Cutting planes from counting electrons and coupling spins: 8 electrons in 7 orbitals of cyanic acid with its C–N bond stretched to 2.85 Å

Cyanic acid (CHNO, SMILES OC#N), with its C–N bond stretched from 1.14 to 2.85 Å. It lies in the xy plane. Bond lengths in Å: O–C 1.28. We keep 8 electrons in 7 atom-centred combinations of RHF/def2-SVP orbitals, and freeze the other 14. They are 1 = pz(O), 2 = pz(C), 3 = s(C), 4 = pz(N), 5 = p(C), 6 = p(N), 7 = p′(N).

H = Σ h_pq E_pq + ½ Σ (pq|rs)(E_pq E_rs − δ_qr E_ps), where E_pq = a_p†a_q + b_p†b_q, and a and b annihilate up and down electrons. Our bounds are for this finite model, defined by these rounded integrals, with h_pq = h_qp, (pq|rs) = (qp|rs) = (rs|pq) and all others zero. All energies are in millihartree.
h11 = −2632, h22 = −2696, h33 = −2934, h44 = −2560, h55 = −2624, h66 = −2552, h77 = −2647, h12 = −116, h14 = −1, h24 = 7, h35 = −9, h36 = −1, h37 = 11, h56 = 47, h57 = 1, h67 = 6
(11|11) = 810, (11|22) = 360, (11|33) = 303, (11|44) = 127, (11|55) = 364, (11|66) = 139, (11|77) = 130, (22|22) = 632, (22|33) = 573, (22|44) = 180, (22|55) = 539, (22|66) = 185, (22|77) = 187, (33|33) = 638, (33|44) = 205, (33|55) = 549, (33|66) = 209, (33|77) = 217, (44|44) = 671, (44|55) = 180, (44|66) = 589, (44|77) = 630, (55|55) = 571, (55|66) = 187, (55|77) = 188, (66|66) = 637, (66|77) = 614, (77|77) = 733
(12|12) = 5, (13|13) = 2, (15|15) = 3, (16|16) = 1, (23|23) = 103, (25|25) = 30, (35|35) = 100, (37|37) = 1, (46|46) = 33, (47|47) = 35, (56|56) = 2, (67|67) = 34
(11|12) = −12, (11|24) = −2, (11|35) = −3, (11|36) = 1, (11|56) = −19, (22|12) = −3, (22|24) = −5, (22|35) = 1, (22|36) = −1, (22|37) = 3, (22|56) = −14, (22|67) = −1, (33|12) = −12, (33|24) = −3, (33|37) = 3, (33|56) = −12, (33|67) = −2, (44|12) = −3, (44|14) = 2, (44|24) = −2, (44|35) = 2, (44|36) = −2, (44|37) = 8, (44|56) = −6, (44|67) = −1, (55|12) = −5, (55|24) = −4, (55|35) = 4, (55|36) = −1, (55|37) = 3, (55|56) = −15, (55|67) = −1, (66|12) = −3, (66|14) = 1, (66|24) = −2, (66|35) = 3, (66|36) = −2, (66|37) = 8, (66|56) = −7, (66|67) = −1, (77|12) = −3, (77|14) = 2, (77|24) = −2, (77|35) = 2, (77|36) = −2, (77|37) = 10, (77|56) = −7, (77|67) = −1
(12|56) = 1, (13|23) = −8, (15|16) = −1, (15|25) = −1, (23|25) = 1, (23|26) = −1, (23|47) = −2, (25|26) = −1, (34|47) = 1, (35|36) = −2, (35|67) = −2, (36|67) = 1, (37|56) = −1

How far can a lower bound on the energy E of the lowest singlet be raised by linear inequalities that can be derived by hand, with no new matrix conditions? The variational 2-RDM (two-electron reduced density matrix) lower bound, or bootstrap, is a semidefinite program. Its unknowns are the one- and two-body moments (expectation values), and it minimizes ⟨H⟩ under conditions that the true state meets. The moments that it finds, the minimizer, need not be those of any state. They can be taken real, and averaged over spin rotations and the changes of orbitals' signs that leave H unchanged. We start with the sum rules ⟨N⟩ = 8, ⟨E_pq N⟩ = 8⟨E_pq⟩ and ⟨S²⟩ = 0, and with ⟨O†O⟩ ≥ 0 for every O that removes two electrons (the P condition), adds two (Q) or moves one (G). At each step we try several further conditions, and keep the cheapest that gains at least half as much as the best.

For orbital 1, say, n1 = E11, q1 = n1 − 1, S1 is its spin, and z1 and s1 project on zero and single occupation. A configuration lists the number of electrons in each orbital. The upper bound comes from a trial state, here the lowest singlet eigenvector, at −12860.195. Its main configurations, with their weights rounded down, are 2022110 33.8%, 2020112 17.8%, 1122110 12.9%, 2022101 11.2%, 1120112 6.5%, 2020121 4.5%. Numbers are computed in floating point unless they are called proved. Proved bounds are rounded outwards. Unproved energies and gains can be off by 1 in their last digit, as we round them so that they add up. Working uses the printed numbers, an expectation value given without working uses the unrounded moments, and a 0 may be a small number rounded.

Step 1. P, Q and G give −12881.515, which leaves a gap of 21.320. We show a few of the moments, rounded, in units of 10⁻³. We mostly pick ones that differ a lot from the trial state's, or that a test below depends on.
moment | meaning | trial state | minimizer
q5 | excess electrons in p(C) | −16 | −153
q6 | excess electrons in p(N) | −80 | 14
s7 | p′(N) singly occupied | 244 | 464
z3 | s(C) empty | 16 | 52
S3·S5 | spin correlation of s(C) and p(C) | 2 | 33
E23² | a pair from s(C) to pz(C) | −207 | −277
E53² | a pair from s(C) to p(C) | −6 | −117
Against the trial state, the minimizer changes the terms of H that move no electrons by −5.68. Among the others, it saves most on moving a pair from s(C) to p(C) (−11.08), then a pair from s(C) to pz(C) (−7.22), then an electron from s(C) to p′(N) (−6.39).

To find the numbered tests, we scan thousands of simple inequalities at the minimizer, and pick a few that it breaks, favouring short ones with a large estimated gain. For contrast, we sometimes add one that it meets.

(1) W = S3·S7 − 3 S3·S5 vanishes unless s(C) has an unpaired electron. If only orbital 7 has one too, W ≥ −¾, and if only 5 has, W ≥ −¾. If both have, W is −½ in the quartet and ½ ± ½√13 in the doublets. So, rounding down, W ≥ −(11/8) s3.
⟨(11/8) s3 + S3·S7 − 3 S3·S5⟩ = (11/8)(60) + (−72) − 3(33) = −88.5, which is impossible. The trial state gives 6.8.

(2) X = q4 + q6 + q7, the electrons in pz(N), p(N) and p′(N) less 3, takes integer values, so X² ≥ X.
⟨X⟩ = ⟨q4 + q6 + q7⟩ = 354 + 14 + (−218) = 150
⟨X²⟩ = ⟨3 − s4 − s6 − s7 + 2 q4q6 + 2 q4q7 + 2 q6q7⟩ = 3000 − 81 − 762 − 464 + 2(−245) + 2(−614) + 2(49) = 73
⟨½X(X − 1)⟩ = ½(73) − ½(150) = −38.5, which is impossible. The trial state gives 7.3. Mixing in 38.5/45.8 ≈ 84% of the trial state would repair it, so alone it can close at most that much of the gap.

(3) The spin of p(C) can couple to s(C) only while that holds one electron, and S3·S5 is −¾ in a singlet and ¼ in a triplet. So S3·S5 ≤ ¼ s3.
⟨¼ s3 − S3·S5⟩ = ¼(60) − 33 = −18, which is impossible. The trial state gives 2.3.

A condition's cost is its number of Lagrange multipliers: one for an equation or inequality, and r(r + 1)/2 for each spin block with r rows, which makes 3724 for P, Q and G. Its gain is the rise in the bound when we add it and solve again.
condition | cost | gain
(1) alone | 1 | 1.499
(2) alone | 1 | 3.638
(3) alone | 1 | 1.969
(2) for every choice of orbitals | 35 | 3.638
(3) for every choice of orbitals | 42 | 1.971
(1) for every choice of orbitals | 210 | 1.698
We keep (2) alone, and the gap falls to 17.682.

Step 2.
moment | meaning | trial state | minimizer
s4 | pz(N) singly occupied | 7 | 194
s7 | p′(N) singly occupied | 244 | 481
z3 | s(C) empty | 16 | 45
S3·S7 | spin correlation of s(C) and p′(N) | −12 | −67
E65 | an electron from p(C) to p(N) | 288 | 413

(4) Let F be the part of H on pz(N) and p′(N), with the mean field of electrons outside (2 in orbital 1, 2 in orbital 3, 1 in orbital 5, 1 in orbital 6), which makes h44 = −1143.5, h77 = −1169 and h47 = 0.
Diagonalizing it for each number of electrons and spin that can occur there, and rounding down to eighths, shows that F is at least: (0, 0) 0, (1, ½) −1169, (2, 0) −1647.5, (2, 1) −1717.5, (3, ½) −1560, (4, 0) −771.
With X = n4 + n7 − 2 and T = S4 + S7, it follows that F ≥ L = −1647.75 − 196 X + 309 X² − 35 T². This is a subsystem constraint.
As plain numbers, the minimizer has ⟨F⟩ = −1601.96, ⟨X⟩ = 0.1012, ⟨X²⟩ = 0.2483 and ⟨T²⟩ = 0.3471, so ⟨F − L⟩ = −1601.96 + 1647.75 + 196(0.1012) − 309(0.2483) + 35(0.3471) ≈ 1.05, so it holds. The trial state gives 2.04.

(5) An odd number of electrons in p′(N) leaves a net spin. With Y = q7 and T = 2 S3 + S7, Y + 2Tz is odd, so its square is at least 1, and averaging over rotations gives 3Y² + 4T² ≥ 3.
⟨Y²⟩ = ⟨1 − s7⟩ = 1000 − 481 = 519
⟨T²⟩ = ⟨3 s3 + ¾ s7 + 4 S3·S7⟩ = 3(61) + ¾(481) + 4(−67) ≈ 276
⟨3Y² + 4T² − 3⟩ = 3(519) + 4(276) − 3000 = −339, which is impossible. The trial state gives 36.

(6) The spin of s(C) can't pair fully with pz(N), p(N) and p′(N) at once. They have spin j ≤ 3/2, and its product with a spin ½ is at least −(j + 1)/2. So S3·(S4 + S6 + S7) ≥ −(5/4) s3.
⟨(5/4) s3 + S3·S4 + S3·S6 + S3·S7⟩ = (5/4)(61) + (−12) + (−17) + (−67) = −19.75, which is impossible. The trial state gives 6.4. So alone it can close at most 19.75/26.15 ≈ 76% of the gap.

A triangle inequality says that the probabilities of an occupation pattern on three spin orbitals and of its opposite have a nonnegative sum.
condition | cost | gain
(5) alone | 1 | 0.135
(6) alone | 1 | 1.214
(3) alone | 1 | 2.384
(5) for every choice of orbitals | 42 | 0.135
(3) for every choice of orbitals | 42 | 2.384
all triangle inequalities | 728 | 0.235
We keep (3) alone, and the gap falls to 15.298.

Step 3.
moment | meaning | trial state | minimizer
s4 | pz(N) singly occupied | 7 | 137
s7 | p′(N) singly occupied | 244 | 438
q5q6 | excess electrons in p(C) times excess electrons in p(N) | −27 | −97
S3·S7 | spin correlation of s(C) and p′(N) | −12 | −85
E65 | an electron from p(C) to p(N) | 288 | 422

(7) W = 2 S3·S7 + S3·S4 vanishes unless s(C) has an unpaired electron. If only orbital 7 has one too, W ≥ −3/2, and if only 4 has, W ≥ −¾. If both have, W is ¾ in the quartet and −¾ ± ½√3 in the doublets. So, rounding down, W ≥ −(13/8) s3.
⟨(13/8) s3 + 2 S3·S7 + S3·S4⟩ = (13/8)(83) + 2(−85) + (−7) ≈ −42, which is impossible. The trial state gives 5.9.

(8) An odd number of electrons in p(C), p(N) and p′(N) leaves a net spin. With Y = q5 + q6 − q7 and T = S5 + S6 + S7, Y + 2Tz is odd, so 3Y² + 4T² ≥ 3.
⟨Y²⟩ = ⟨3 − s5 − s6 − s7 + 2 q5q6 − 2 q5q7 − 2 q6q7⟩ = 3000 − 885 − 800 − 438 + 2(−97) − 2(31) − 2(37) = 547
⟨T²⟩ = ⟨¾ s5 + ¾ s6 + ¾ s7 + 2 S5·S6 + 2 S5·S7 + 2 S6·S7⟩ = ¾(885) + ¾(800) + ¾(438) + 2(−579) + 2(−139) + 2(−16) ≈ 124
⟨3Y² + 4T² − 3⟩ = 3(547) + 4(124) − 3000 = −863, which is impossible. The trial state gives 35.

condition | cost | gain
(7) alone | 1 | 0.260
(8) alone | 1 | 0.088
(6) alone | 1 | 0.000
(7) and (8) | 2 | 0.341
(8) for every choice of orbitals | 105 | 0.088
(7) for every choice of orbitals | 210 | 0.294
all triangle inequalities | 728 | 0.276
The last addition has cut the gain of (6) from 1.214 to 0.000. We keep (7) alone, and the gap falls to 15.038.

In one more step we solve with 3 conditions, but the one that we would keep narrows the gap by under 1%. We stop without it.

Erdahl's T1 condition is ⟨O†O + OO†⟩ ≥ 0 for any sum O of products of three annihilators. The three-body terms cancel. T2 is like T1, but for products of a creator followed by two annihilators. T2′ extends T2 by letting each of its two squares add its own single annihilators, on any of the same orbitals, to O.
These three additions cost 3, and close 29% of the gap. Leaving out each addition in turn would lose 4.061, 2.386 and 0.260. For comparison, P, Q and G would leave 7.161 with all of T1 at a cost of 6958, or 6.919 with all of T2′ at a cost of 74781. On top of all of T2′, our inequalities would still gain 2.555, so it doesn't imply them all.

For the conditions that we kept, the Lagrange multipliers write H as a constant plus terms with nonnegative expectation values (a sum-of-squares certificate, too long to print). Rounding them and the trial state, checking in exact arithmetic and rounding the result outwards proves −12875.233 ≤ E ≤ −12860.194.
Evaluating the certificate in the trial state shows where the remaining gap is, rounded so as to add up: 2.025 in P, 2.744 in Q, 8.378 in G, 1.346 in (2), 0.479 in (3) and 0.066 in (7).